Interstitial ordering on the tetragonal lattice of chains, with V₁, V₂, V₃, V₃′ and V₄

The infinite tetragonal lattice of chains consists of the integer points (x, y, z), with metric R² = 3x² + 3y² + z². Each site has an occupation n = 0 or 1, and H = Σ V nᵢnⱼ, counting each pair once, with couplings labelled by symmetry class. The particles model guest atoms in the parallel tunnels of a framework, ignoring any lower symmetry of the host.

class | R² | example | pairs per site
1 | 1 | (0,0,0) to (0,0,1) | 1
2 | 3 | (0,0,0) to (1,0,0) | 2
3 | 4 | (0,0,0) to (1,0,1), Δz = ±1 | 4
3′ | 4 | (0,0,0) to (0,0,2), Δz = ±2 | 1
4 | 6 | (0,0,0) to (1,1,0) | 2

Bound the least energy per site E₀ at each filling θ from 0 to 1/2, for (V₁, V₂, V₃, V₃′, V₄) = (−3, −1, 1, −1, 1), (6, −1, 2, 5, 5), (12, 2, 1, 1, −1), (−12, 11, 13, 7, −6), (20, 6, 2, 6, 5) and (6, 2, 2, 1, 1).

With spatial averages θ = ⟨n⟩ and P = ⟨nᵢnⱼ⟩, the energy per site is E = V₁P₁ + 2V₂P₂ + 4V₃P₃ + V₃′P₃′ + 2V₄P₄. An inequality that holds in every state of a small cluster can be averaged over all the cluster's symmetry images. That makes it a linear constraint on these moments in any configuration, periodic or not. Below, a, b, c, … are the values on a cluster's sites, in order, and brackets give the classes of their pairs. Coexisting domains of two structures attain the chord between their points (θ, E). Kanamori's method proves a chord to be E₀ by writing E minus the chord as a sum of nonnegative terms.

For (−3, −1, 1, −1, 1), E = −3P₁ − 2P₂ + 4P₃ − P₃′ + 2P₄. A search of periodic cells suggests these structures, with moments (θ, P₁, P₂, P₃, P₃′, P₄):
I: the empty lattice; (0, 0, 0, 0, 0, 0); E = 0
II: particles only at (0,0,0), with periods (0,0,1), (2,0,0), (0,2,0) (4-site cell); (1/4, 1/4, 0, 0, 1/4, 0); E = −1
III: particles only where y ≡ 0 mod 2 (2-site cell); (1/2, 1/2, 1/4, 1/4, 1/2, 0); E = −3/2

On the pair a (0,0,0), b (0,0,2) [in class 3′], L₁ = ⟨b(1−a)⟩ = θ − P₃′ ≥ 0.
On the right triangle a (0,0,0), b (1,0,0), c (0,0,1) [ac in class 1; ab in 2; bc in 3], the integer N = b+c−a has ⟨N⟩ = θ and ⟨N²⟩ = 3θ − 2P₁ − 2P₂ + 2P₃, so N(N−1) ≥ 0 gives L₂ = θ − P₁ − P₂ + P₃ ≥ 0.
Chord I–II is exact, as E + 4θ = L₁ + 3L₂ + P₂ + P₃ + 2P₄ ≥ 0.
On (0,0,0), (0,0,1) [in class 1], L₃ = ⟨b(1−a)⟩ = θ − P₁ ≥ 0.
On the tetrahedron a (0,0,0), b (1,1,0), c (1,0,1), d (0,1,1) [ac, ad, bc, bd in 3; ab, cd in 4], N = a+b+c+d has ⟨N⟩ = 4θ and ⟨N²⟩ = 4θ + 8P₃ + 4P₄, so (N−1)(N−2) ≥ 0 gives L₄ = 1 − 4θ + 4P₃ + 2P₄ ≥ 0.
Chord II–III is exact, as E − (−2θ − 1/2) = L₁ + 2L₂ + L₃ + (1/2)L₄ + P₄ ≥ 0.

So at chemical potential μ the ground state has θ = 1/4 for −4 < μ < −2. A linear program at fixed θ also bounds E₀, starting from the range that the one-site moment leaves each term alone (Fréchet's inequalities). The table gives its bound at the θ of II and III as larger clusters are admitted, and the worst gap there, relative to the 3/2 by which III beats a random arrangement with the same θ, which has E = 0.

θ | 1/4 | 1/2 | gap
each term alone (Fréchet) | −3/2 | −3 | 100%
plus L on ≤ 3 sites | −1 | −2 | 33%
plus L on ≤ 4 sites | −1 | −3/2 | 0

For (6, −1, 2, 5, 5), E = 6P₁ − 2P₂ + 8P₃ + 5P₃′ + 10P₄. The candidates are:
I: θ = 0, E = 0
IV: particles only where 2y + z ≡ 0 mod 4 (4-site cell); (1/4, 0, 1/8, 0, 0, 0); E = −1/4
V: particles only where y − z ≡ 0 mod 3 (3-site cell); (1/3, 0, 1/6, 1/12, 0, 0); E = 1/3
VI: particles only where 2y + z ≡ 0, 1 mod 4 (4-site cell); (1/2, 1/4, 1/4, 1/4, 0, 0); E = 3

On (0,0,0), (1,0,0), (0,1,0) [ab, ac in 2; bc in 4], (b+c−a)(b+c−a−1) ≥ 0 gives L₅ = θ − 2P₂ + P₄ ≥ 0.
Chord I–IV is exact, as E + θ = L₅ + 6P₁ + 8P₃ + 5P₃′ + 9P₄ ≥ 0.
Chord IV–V is exact, as E − (7θ − 2) = 2L₄ + L₅ + 6P₁ + 5P₃′ + 5P₄ ≥ 0.
On (0,0,0), (0,0,1), (0,0,2) [ab, bc in 1; ac in 3′], (a+b+c−1)(a+b+c−2) ≥ 0 gives L₆ = 1 − 3θ + 2P₁ + P₃′ ≥ 0.
Chord V–VI is exact, as E − (16θ − 5) = 2L₄ + L₅ + 3L₆ + 2P₃′ + 5P₄ ≥ 0.
So θ = 1/4 for −1 < μ < 7 and θ = 1/3 for 7 < μ < 16. At θ = 1/2 the linear program's bound, with Fréchet's inequalities always kept, drops from 3 to 1 without L₄, 5/2 without L₅ and 3/2 without L₆. No other single L matters there.

For (12, 2, 1, 1, −1), E = 12P₁ + 4P₂ + 4P₃ + P₃′ − 2P₄. The candidates are:
I: θ = 0, E = 0
VII: particles only where 2x + 2y + z ≡ 0 mod 4 (4-site cell); (1/4, 0, 0, 0, 0, 1/4); E = −1/2
VIII: particles only where 3x + 3y + 2z ≡ 0, 1 mod 6 (6-site cell); (1/3, 0, 0, 1/6, 0, 1/3); E = 0
IX: particles only where x + y + z ≡ 0 mod 2 (2-site cell); (1/2, 0, 0, 1/2, 1/2, 1/2); E = 3/2

On (0,0,0), (1,1,0) [in class 4], L₇ = ⟨a(1−b)⟩ = θ − P₄ ≥ 0.
Chord I–VII is exact, as E + 2θ = 2L₇ + 12P₁ + 4P₂ + 4P₃ + P₃′ ≥ 0.
On the rectangle a (0,0,0), b (1,0,0), c (0,0,1), d (1,0,1) [ac, bd in 1; ab, cd in 2; ad, bc in 3], N = a+b+c+d has ⟨N⟩ = 4θ and ⟨N²⟩ = 4θ + 4P₁ + 4P₂ + 4P₃, so (N−1)(N−2) ≥ 0 gives L₈ = 1 − 4θ + 2P₁ + 2P₂ + 2P₃ ≥ 0.
Chord VII–VIII is exact, as E − (6θ − 2) = 2L₇ + 2L₈ + 8P₁ + P₃′ ≥ 0.
Chord VIII–IX is exact, as E − (9θ − 3) = L₆ + 2L₇ + 2L₈ + 6P₁ ≥ 0.
So θ = 1/4 for −2 < μ < 6 and θ = 1/3 for 6 < μ < 9. At θ = 1/2 the linear program's bound drops from 3/2 to 1 without L₆ and −1/2 without L₈. No other single L matters there.

For (−12, 11, 13, 7, −6), E = −12P₁ + 22P₂ + 52P₃ + 7P₃′ − 12P₄. The candidates are:
I: θ = 0, E = 0
X: particles only where 3x + 3y + z ≡ 0, 1 mod 6 (6-site cell); (1/3, 1/6, 0, 0, 0, 1/3); E = −6
XI: particles only where x + y ≡ 0 mod 2 (2-site cell); (1/2, 1/2, 0, 0, 1/2, 1/2); E = −17/2

On the sites of L₆, (a−b+c)(a−b+c−1) ≥ 0 gives L₉ = θ − 2P₁ + P₃′ ≥ 0.
Chord I–X is exact, as E + 18θ = 12L₇ + 6L₉ + 22P₂ + 52P₃ + P₃′ ≥ 0.
Chord X–XI is exact, as E − (−15θ − 1) = 12L₇ + L₈ + 7L₉ + 20P₂ + 50P₃ ≥ 0.
So θ = 1/3 for −18 < μ < −15. At θ = 1/2 the linear program's bound drops from −17/2 to −9 without L₈ and −12 without L₉. No other single L matters there.

For (20, 6, 2, 6, 5), E = 20P₁ + 12P₂ + 8P₃ + 6P₃′ + 10P₄. The candidates are:
I: θ = 0, E = 0
XII: particles only where 2x + 3y − z ≡ 0 mod 6 (6-site cell); (1/6, 0, 0, 0, 0, 0); E = 0
XIII: particles only where x + 2y − z ≡ 0 mod 4 (4-site cell); (1/4, 0, 0, 1/16, 0, 0); E = 1/2
XIV: particles only where x + 3y + 2z ≡ 0, 1 mod 6 (6-site cell); (1/3, 0, 1/12, 1/8, 0, 0); E = 2
XV: particles only at (0,0,0), (1,0,0), (0,1,1), (1,0,2), (1,1,2), (0,0,3), with periods (2,0,0), (0,2,0), (1,1,4) (16-site cell); (3/8, 0, 1/8, 1/8, 1/8, 0); E = 13/4
XVI: particles only where y + z ≡ 0 mod 2 (2-site cell); (1/2, 0, 1/4, 1/4, 1/2, 0); E = 8

Chord I–XII is exact, as E = 20P₁ + 12P₂ + 8P₃ + 6P₃′ + 10P₄ ≥ 0.
On a (0,0,0), b (1,0,0), c (0,1,0), d (1,1,0), e (0,0,1), f (1,0,1), g (0,1,1), k (1,1,1), l (0,0,2), add these lines, whose means follow the arrows:
  k − (a + b + c + d + e + f + g) → −6θ
  ae + bf + cg + dk + el → 5P₁
  ab + ac + bd + cd + ef + eg + fk + gk → 8P₂
  af + ag + be + bk + ce + ck + df + dg → 8P₃
  2al → 2P₃′
  ad + bc + fg → 3P₄
  bg + cf + de − ak − 2kl → 0, in a further class 5′, with R² = 7
Over 2⁹ states the least sum is −1, so L₁₀ = 1 − 6θ + 5P₁ + 8P₂ + 8P₃ + 2P₃′ + 3P₄ ≥ 0.
Chord XII–XIII is exact, as E − (6θ − 1) = L₁₀ + 15P₁ + 4P₂ + 4P₃′ + 7P₄ ≥ 0.
On the square a (0,0,0), b (1,0,0), c (0,1,0), d (1,1,0) [ab, ac, bd, cd in 2; ad, bc in 4], N = a+b+c+d has ⟨N⟩ = 4θ and ⟨N²⟩ = 4θ + 8P₂ + 4P₄, so (N−1)(N−2) ≥ 0 gives L₁₁ = 1 − 4θ + 4P₂ + 2P₄ ≥ 0.
On a (0,0,−1), b (0,0,0), c (1,0,0), d (0,1,0), e (0,0,1) [ab, be in 1; bc, bd in 2; ac, ad, ce, de in 3; ae in 3′; cd in 4], N = a+b+c+d+e has ⟨N⟩ = 5θ and ⟨N²⟩ = 5θ + 4P₁ + 4P₂ + 8P₃ + 2P₃′ + 2P₄, so (N−1)(N−2) ≥ 0 gives L₁₂ = 1 − 5θ + 2P₁ + 2P₂ + 4P₃ + P₃′ + P₄ ≥ 0.
Chord XIII–XIV is exact, as E − (18θ − 4) = 2L₁₁ + 2L₁₂ + 16P₁ + 4P₃′ + 4P₄ ≥ 0.
Chord XIV–XV is exact, as E − (30θ − 8) = 4L₆ + 2L₁₁ + 2L₁₂ + 8P₁ + 4P₄ ≥ 0.
Chord XV–XVI is exact, as E − (38θ − 11) = 2L₄ + 6L₆ + 3L₁₁ + 8P₁ ≥ 0.
So θ = 1/6 for 0 < μ < 6, θ = 1/4 for 6 < μ < 18, θ = 1/3 for 18 < μ < 30 and θ = 3/8 for 30 < μ < 38. At θ = 1/2 the linear program's bound drops from 8 to 5 without L₆ and 7 without L₁₁. No other single L matters there.

For (6, 2, 2, 1, 1), E = 6P₁ + 4P₂ + 8P₃ + P₃′ + 2P₄. The candidates are:
I: θ = 0, E = 0
XII: θ = 1/6, E = 0
XVII: particles only at (0,0,0), with periods (0,0,2), (1,1,1), (1,−1,1) (4-site cell); (1/4, 0, 0, 0, 1/4, 0); E = 1/4
XV: θ = 3/8, E = 13/8
XVI: θ = 1/2, E = 7/2

Chord I–XII is exact, as E = 6P₁ + 4P₂ + 8P₃ + P₃′ + 2P₄ ≥ 0.
Chord XII–XVII is exact, as E − (3θ − 1/2) = (1/2)L₁₀ + (7/2)P₁ + 4P₃ + (1/2)P₄ ≥ 0.
Chord XVII–XV is exact, as E − (11θ − 5/2) = (1/2)L₄ + L₈ + L₁₂ + 2P₁ ≥ 0.
Chord XV–XVI is exact, as E − (15θ − 4) = L₄ + L₆ + 2L₈ ≥ 0.
So θ = 1/6 for 0 < μ < 3, θ = 1/4 for 3 < μ < 11 and θ = 3/8 for 11 < μ < 15. At θ = 1/2 the linear program's bound drops from 7/2 to 3 without L₄, 3 without L₆ and 5/2 without L₈. No other single L matters there.

The searches whose results were kept took 0.2 s, with candidate clusters and inequalities already listed.